A two-dimensional exciton near a dielectric interface

At the distance d = 1 begins a medium with 1/3 times the permittivity, so v = 1/r + 0.5/√(r² + 4). In excitonic units the relative motion in the continuum plane has H = −½∇² + V, with V = −v. Enclose E, the second level with angular momentum m = 1.

Bounds are rounded outwards (lower ones down, upper ones up), and coefficients so as to lower each tangent and raise the parabola. Gaps and percentages come from the printed numbers.

On radial functions, with measure r dr, H = −½(d²/dr² + (1/r)d/dr) + 0.5/r² + V. Near 0, v ≈ 1/r + 0.25, and far out v ≈ 1.5/r − 1/r³. Since V ≥ −1.5/r, the Coulomb level with one node, n = 5/2, gives E ≥ −1.5²/(2·2.5²) = −9/50. V is convex in 1/r, so it lies above its tangent at r = 4.5, −0.0168 − 1.382/r. Hence E ≥ −0.0168 − 1.382²/(2·2.5²) ≥ −0.1696. V is concave in r², so it lies below the parabola −0.2027 + 0.0005546r² that touches at r = 11. Its frequency is ω = √0.0011092, so E ≤ −0.2027 + 4ω ≤ −0.0694.

Some values, each from the unrounded v:
r | r·v | V | tangent | parabola
0.2 | 1.05 | −5.25 | −6.93 | −0.203
0.7 | 1.17 | −1.66 | −1.99 | −0.202
2 | 1.35 | −0.677 | −0.708 | −0.200
3 | 1.42 | −0.472 | −0.477 | −0.198
5 | 1.46 | −0.293 | −0.293 | −0.189
7 | 1.48 | −0.212 | −0.214 | −0.176
10 | 1.49 | −0.149 | −0.155 | −0.147
20 | 1.50 | −0.0749 | −0.0859 | 0.0191
30 | 1.50 | −0.0500 | −0.0629 | 0.296

Temple's E ≥ ⟨H⟩ − variance/(ρ − ⟨H⟩) needs a floor ρ under all but two levels of m = 1. The tangent at r = 8.6, with n = 7/2, gives −0.003 − 1.463²/(2·3.5²) ≥ −0.0904. That is used as ρ.

Lehmann's and Ritz's bounds from r (1 + (α − 2/3)r)exp(−αr), with a geometric sequence of α chosen afresh in each row. The moments (uncertified) are Ritz's, and the variance is that of the mixture with the highest Temple bound. Gaps are relative to the binding at the best upper bound.
functions | first α | ratio | ⟨r⟩ | ⟨v⟩ | variance | lower | upper | gap/binding | seconds, given the α
2 | 0.54 | 1.2 | 7.41 | 0.264 | 1.2e-4 | −0.1553 | −0.1532 | 0.014 | 0.007
3 | 0.54 | 1.2 | 6.96 | 0.289 | 8.1e-6 | −0.154222 | −0.154125 | 6.3e-4 | 0.009
4 | 0.6 | 1.2 | 6.92 | 0.290 | 4.0e-6 | −0.154166 | −0.154127 | 2.5e-4 | 0.01
6 | 0.5 | 1.2 | 6.94 | 0.289 | 1.4e-7 | −0.1541374 | −0.1541359 | 9.7e-6 | 0.01
9 | 0.5 | 1.2 | 6.94 | 0.289 | 1.6e-10 | −0.1541360529 | −0.1541360503 | 1.7e-8 | 0.02

So −0.1541360529 ≤ E ≤ −0.1541360503. Half of the variance comes from r < 3.3 with two functions, and from r < 4.7 with 9. Relative to the binding energy, the earlier lower bounds fall short of the best upper one by 17% (Coulomb) and 10% (tangent).

Some low levels:
m, level | tangent | parabola | lower | upper
0, 1 | −2.25 | −0.723 | −2.24025 | −2.24024
1, 1 | −0.3964 | −0.248 | −0.37811 | −0.37810
0, 2 | −0.3964 | −0.1209 | −0.36137 | −0.36136
2, 1 | −0.1696 | −0.1209 | −0.16509 | −0.16508
1, 2 | −0.1696 | −0.0694 | −0.15414 | −0.15413
0, 3 | −0.1696 | −0.0446 | −0.14847 | −0.14846
So 2p lies at least 0.0167 below 2s, with which 1/r makes it degenerate. The first two s levels' upper bounds give binding energies in the ratio 6.2, against 9 for 1/r.